A two-dimensional donor with mass ratio 2, odd in z: a lower bound from the local energy, built term by term

An electron moves in the xz plane at distance r from a charge 1 fixed at the origin, and at distance ρ from the z axis. Its mass is 2 along z and 1 across, so throughout, the z terms of ∇² and of products of gradients are divided by 2. E is the lowest level that is odd in z. In the crystal's effective atomic units
  H = −∇²/2 + V, with V = −1/r.
A large variational calculation gives E ≈ −0.368122 (computed), and the continuum for this symmetry starts at 0. The task is to prove a lower bound without a basis set.

The configurations are 0 ≤ ρ ≤ r. The lowest state is unique and has no nodes beyond those that its symmetry forces, so it is χ times a function of r and ρ², where χ = z. As ∇²χ = 0, ∇²(χf) = χΔf, where Δf = ∇²f + 2∇χ·∇f/χ. Then, off the axis,
  |∇r|² = 1/2 + ρ²/(2r²), |∇ρ|² = 1, ∇r·∇ρ = ρ/r, Δr = 2/r − ρ²/(2r³), Δρ = 0.

The local energy of φ = χ exp(−S) is
  W = Hφ/φ = V + ΔS/2 − |∇S|²/2.
For any state ψ of this form, integration by parts gives ⟨ψ|H − W|ψ⟩ = ∫|∇ψ − ψ∇φ/φ|²/2 ≥ 0, so E ≥ inf W (Barta's inequality). Here S must be finite inside the region. It may have cusps, but no kink across a line, which would add a delta function to W. W is concave in the coefficients of S, so optimizing them is a convex problem with one constraint for each configuration, and only a few constraints are active. Adding a multiple of f to S changes W at the rate Δf/2 − ∇S·∇f. It can raise the best bound by at most its coefficient times the sum of these rates, weighted by the active constraints' Lagrange multipliers. Limits are for ε → 0⁺. Where W diverges, the constraint is that its leading coefficient is not negative, and the rates are those of that coefficient. The rates use the printed coefficients. Multipliers and optimized values are only computed. The multipliers add up to 1, apart from those where W diverges, and negligible ones are left out. “Proved” means that W ≥ the bound, with its denominators cleared, was verified rigorously for all configurations by Bernstein subdivision. Proved bounds are rounded down, and the gaps and their percentages come from the bounds and E as printed.

Start with S = αr, for which
  W = (α − 1)/r − αρ²/(4r³) − α²/4 − α²ρ²/(4r²).
With α = 1.34, E ≥ −0.9 is proved, which leaves a gap of 0.53 to the computed E.
At the optimum, the active constraints are:
  (1) r = 2, ρ = 2 (perpendicular to the axis): W = −α²/2 + 3α/8 − 1/2, multiplier 1
  (2) r = ε, ρ = ε (at the origin, perpendicular to the axis): εW → 3α/4 − 1, multiplier 1.3
Constraint (1) lies on r = ρ, where
  W = (3α − 4)/(4ρ) − α²/2.

Each new term comes from a scan of simple ones, with constants sized from the variational wave function. Every candidate in turn is added, with all the coefficients roughly optimized, and one is picked by how much of the gap it closes, with a penalty for a long Δf. The other candidates shown are sampled afterwards, favouring those that gain, but leaving out any that beat it or nearly tie. Pairs of the candidates shown are tried too, though some may be skipped. A pair is kept only if it looks clearly better than those tried that include the term picked and have no tiny coefficient. The search also tries dropping a term that it added earlier, or changing any constant in it. These tries are reported only when they are adopted.

Round 1. About 45 candidates are tried for a term βf, including these:
  f = ln(0.5 + ρ²), Δf = 2/(0.5 + ρ²) − 4ρ²/(0.5 + ρ²)².
  f = ln(5 + ρ²), Δf = 2/(5 + ρ²) − 4ρ²/(5 + ρ²)².
  f = ρ⁴/(0.5 + r)³, Δf = 12ρ²/(0.5 + r)³ − 30ρ⁴/(r(0.5 + r)⁴) + 3ρ⁶/(2r³(0.5 + r)⁴) + 6ρ⁶/(r²(0.5 + r)⁵) + 6ρ⁴/(0.5 + r)⁵.
  f = ρ⁶/r⁵, Δf = 30ρ⁴/r⁵ − 55ρ⁶/r⁷ + 35ρ⁸/(2r⁹).
  f = ρ²/(0.5 + r), Δf = 2/(0.5 + r) − 6ρ²/(r(0.5 + r)²) + ρ⁴/(2r³(0.5 + r)²) + ρ⁴/(r²(0.5 + r)³) + ρ²/(0.5 + r)³.
With all the coefficients optimized again:
  f | rates at (1), (2) | weighted sum | best β | bound
  ln(0.5 + ρ²) | −1.4, 0 | −1.4 | no gain (meaning under about 1% of what is left to gain)
  ln(5 + ρ²) | −0.58, 0 | −0.58 | no gain
  ρ⁴/(0.5 + r)³ | −1.5, 0 | −1.5 | −0.77 | −0.68
  ρ⁶/r⁵ | −3.2, −3.8 | −8.1 | −0.20 | −0.65
  ρ²/(0.5 + r) | −1.5, 0 | −1.5 | −0.45 | −0.52
Keep ρ²/(0.5 + r), so that S = αr + βρ²/(0.5 + r).
With β = −0.5 and α = 1.45, E ≥ −0.529 is proved, which leaves a gap of 0.16.
At the optimum, the active constraints are:
  (1) r = 1/ε, ρ = 0 (far away, along the axis): W → −α²/4, multiplier 0.81
  (2) r = 0.17, ρ = 0.17 (perpendicular to the axis): multiplier 0.19

Round 2. About 45 candidates are tried for a term γf, including these:
  f = r²/(5 + r), Δf = 5/(5 + r) − 4r/(5 + r)² − 3ρ²/(2r(5 + r)²) + r²/(5 + r)³ + ρ²/(5 + r)³.
  f = ρ⁴/r³, Δf = 12ρ²/r³ − 24ρ⁴/r⁵ + 15ρ⁶/(2r⁷).
  f = ρ⁴/(0.5 + r)², Δf = 12ρ²/(0.5 + r)² − 20ρ⁴/(r(0.5 + r)³) + ρ⁶/(r³(0.5 + r)³) + 3ρ⁶/(r²(0.5 + r)⁴) + 3ρ⁴/(0.5 + r)⁴. It makes ε²W → −2γ² at r = 1/ε, ρ = 1/ε, so γ = 0.
  f = ρ²/(2 + r), Δf = 2/(2 + r) − 6ρ²/(r(2 + r)²) + ρ⁴/(2r³(2 + r)²) + ρ⁴/(r²(2 + r)³) + ρ²/(2 + r)³.
With all the coefficients optimized again:
  f | rates at (1), (2) | weighted sum | best γ | bound
  r²/(5 + r) | −0.73, 0.39 | −0.52 | −0.36 | −0.467
  ρ⁴/r³ | 0, −14 | −2.7 | −0.061 | −0.403
  ρ²/(2 + r) | 0, 0.18 | 0.034 | 0.18 | −0.521
Keep ρ⁴/r³, so that S = αr + βρ²/(0.5 + r) + γρ⁴/r³.
With γ = −0.06, β = −0.31 and α = 1.265, E ≥ −0.405 is proved, which leaves a gap of 0.037.
At the optimum, the active constraints are:
  (1) r = 5.5, ρ = 1.5 (at 16° to the axis): multiplier 0.69
  (2) r = 0.31, ρ = 0.23 (at 48° to the axis): multiplier 0.2
  (3) r = 1/ε, ρ = 1/ε (far away, perpendicular to the axis): W → −α²/2 − αβ − αγ − β²/2 − βγ − γ²/2, multiplier 0.11

Round 3. About 45 candidates are tried for a term δf, including these:
  f = ρ⁶/r⁵.
  f = ρ²/(r(0.5 + r)), Δf = 2/(r(0.5 + r)) − 5ρ²/(r³(0.5 + r)) + 3ρ⁴/(2r⁵(0.5 + r)) − 5ρ²/(r²(0.5 + r)²) + 3ρ⁴/(2r⁴(0.5 + r)²) + ρ²/(r(0.5 + r)³) + ρ⁴/(r³(0.5 + r)³).
  f = ρ⁴/(10 + r²), Δf = 12ρ²/(10 + r²) − 21ρ⁴/(10 + r²)² + 4r²ρ⁴/(10 + r²)³ + 4ρ⁶/(10 + r²)³. It makes ε²W → −2δ² at r = 1/ε, ρ = 1/ε, so δ = 0.
  f = r²/(2 + r), Δf = 5/(2 + r) − 4r/(2 + r)² − 3ρ²/(2r(2 + r)²) + r²/(2 + r)³ + ρ²/(2 + r)³.
With all the coefficients optimized again:
  f | rates at (1), (2), (3) | weighted sum | best δ | bound
  ρ⁶/r⁵ | 0.013, 2.2, −0.90 | 0.35 | 0.014 | −0.400
  ρ²/(r(0.5 + r)) | 0.019, −2.6, 0 | −0.51 | −0.046 | −0.387
  r²/(2 + r) | −0.43, 0.74, −0.90 | −0.25 | −0.084 | −0.395
Keep ρ²/(r(0.5 + r)), so that S = αr + βρ²/(0.5 + r) + γρ⁴/r³ + δρ²/(r(0.5 + r)).
With δ = −0.046, γ = −0.03, β = −0.292 and α = 1.203, E ≥ −0.3881 is proved, which leaves a gap of 0.020.
At the optimum, the active constraints are:
  (1) r = 1.37, ρ = 0.27 (at 11° to the axis): multiplier 0.55
  (2) r = 1/ε, ρ = 1/ε (far away, perpendicular to the axis): W → −α²/2 − αβ − αγ − β²/2 − βγ − γ²/2, multiplier 0.34
  (3) r = 0.3, ρ = 0.2 (at 42° to the axis): multiplier 0.11

Round 4. Try other constants in the term ρ²/(0.5 + r), written as ρ²/(k + r):
  k = 0.1: −0.4039
  k = 0.2: −0.3995
  k = 1: −0.3768
  k = 3: −0.3922
Keep k = 1, so that S = αr + βρ²/(1 + r) + γρ⁴/r³ + δρ²/(r(0.5 + r)).
With δ = −0.09, γ = −0.023, β = −0.298 and α = 1.189, E ≥ −0.377 is proved, which leaves a gap of 0.0089.
At the optimum, the active constraints are:
  (1) r = 1.17, ρ = 0.47 (at 24° to the axis): multiplier 0.76
  (2) r = 1/ε, ρ = 1/ε (far away, perpendicular to the axis): W → −α²/2 − αβ − αγ − β²/2 − βγ − γ²/2, multiplier 0.17
  (3) r = 0.8, ρ = 0.8 (perpendicular to the axis): multiplier 0.07

Round 5. About 40 candidates are tried for a term ηf, including these:
  f = r/(2 + ρ²), Δf = 2/(r(2 + ρ²)) − ρ²/(2r³(2 + ρ²)) − 2r/(2 + ρ²)² − 4ρ²/(r(2 + ρ²)²) + 8rρ²/(2 + ρ²)³. It makes ε²W → −η²/162 at r = 1/ε + 2, ρ = 2, so η = 0.
  f = ρ⁴/(5 + r)³, Δf = 12ρ²/(5 + r)³ − 30ρ⁴/(r(5 + r)⁴) + 3ρ⁶/(2r³(5 + r)⁴) + 6ρ⁶/(r²(5 + r)⁵) + 6ρ⁴/(5 + r)⁵.
  f = r²/(5 + r).
  f = ln(5 + ρ²).
With all the coefficients optimized again:
  f | rates at (1), (2), (3) | weighted sum | best η | bound
  ρ⁴/(5 + r)³ | 0.0047, −0.87, 0.0048 | −0.14 | −0.025 | −0.3744
  r²/(5 + r) | 0.12, −0.87, 0.13 | −0.048 | −0.026 | −0.3763
  ln(5 + ρ²) | 0.12, 0, −0.13 | 0.082 | 0.075 | −0.3730
Keep ln(5 + ρ²), so that S = αr + βρ²/(1 + r) + γρ⁴/r³ + δρ²/(r(0.5 + r)) + η ln(5 + ρ²).
With η = 0.08, δ = −0.093, γ = −0.023, β = −0.318 and α = 1.188, E ≥ −0.3733 is proved, which leaves a gap of 0.0052.
At the optimum, the active constraints are:
  (1) r = 1.14, ρ = 0.47 (at 24° to the axis): multiplier 0.68
  (2) r = 1.6, ρ = 1.6 (perpendicular to the axis): multiplier 0.18
  (3) r = 4, ρ = 1.9 (at 28° to the axis): multiplier 0.14

Round 6. About 40 candidates are tried for a term ζf, including these:
  f = rρ²/(10 + r²), Δf = 2r/(10 + r²) + 6ρ²/(r(10 + r²)) − ρ⁴/(2r³(10 + r²)) − 15rρ²/(10 + r²)² − 2ρ⁴/(r(10 + r²)²) + 4r³ρ²/(10 + r²)³ + 4rρ⁴/(10 + r²)³.
  f = ρ⁶/r⁵.
  f = rρ²/(5 + r²), Δf = 2r/(5 + r²) + 6ρ²/(r(5 + r²)) − ρ⁴/(2r³(5 + r²)) − 15rρ²/(5 + r²)² − 2ρ⁴/(r(5 + r²)²) + 4r³ρ²/(5 + r²)³ + 4rρ⁴/(5 + r²)³.
  f = ρ⁴/(0.5 + r)³.
One more from the sample is left out, because its weighted sum of rates is unreliable.
With all the coefficients optimized again:
  f | rates at (1), (2), (3) | weighted sum | best ζ | bound
  rρ²/(10 + r²) | 0.097, −0.21, −0.064 | 0.019 | 0.0076 | −0.3729
  ρ⁶/r⁵ | 0.26, −3.3, 0.10 | −0.40 | −0.0064 | −0.3709
  rρ²/(5 + r²) | 0.16, −0.44, −0.074 | 0.019 | 0.0082 | −0.3729
  ρ⁴/(0.5 + r)³ | 0.209, −1.08, 0.101 | −0.038 | −0.0030 | −0.3729
Keep ρ⁶/r⁵, so that S = αr + βρ²/(1 + r) + γρ⁴/r³ + δρ²/(r(0.5 + r)) + η ln(5 + ρ²) + ζρ⁶/r⁵.
With ζ = −0.0065, η = 0.07, δ = −0.093, γ = −0.0146, β = −0.3144 and α = 1.187, E ≥ −0.371 is proved, which leaves a gap of 0.0029.

In all, S = 1.187r − 0.3144ρ²/(1 + r) − 0.0146ρ⁴/r³ − 0.093ρ²/(r(0.5 + r)) + 0.07 ln(5 + ρ²) − 0.0065ρ⁶/r⁵
gives E ≥ −0.371. The gap is 0.54% of the first one, and 0.78% of the binding energy. Optimized, all the terms give −0.3709, and leaving out one that was added earlier would give:
  without ρ²/(1 + r): −0.550
  without ρ⁴/r³: −0.3737
  without ρ²/(r(0.5 + r)): −0.411
  without ln(5 + ρ²): −0.3759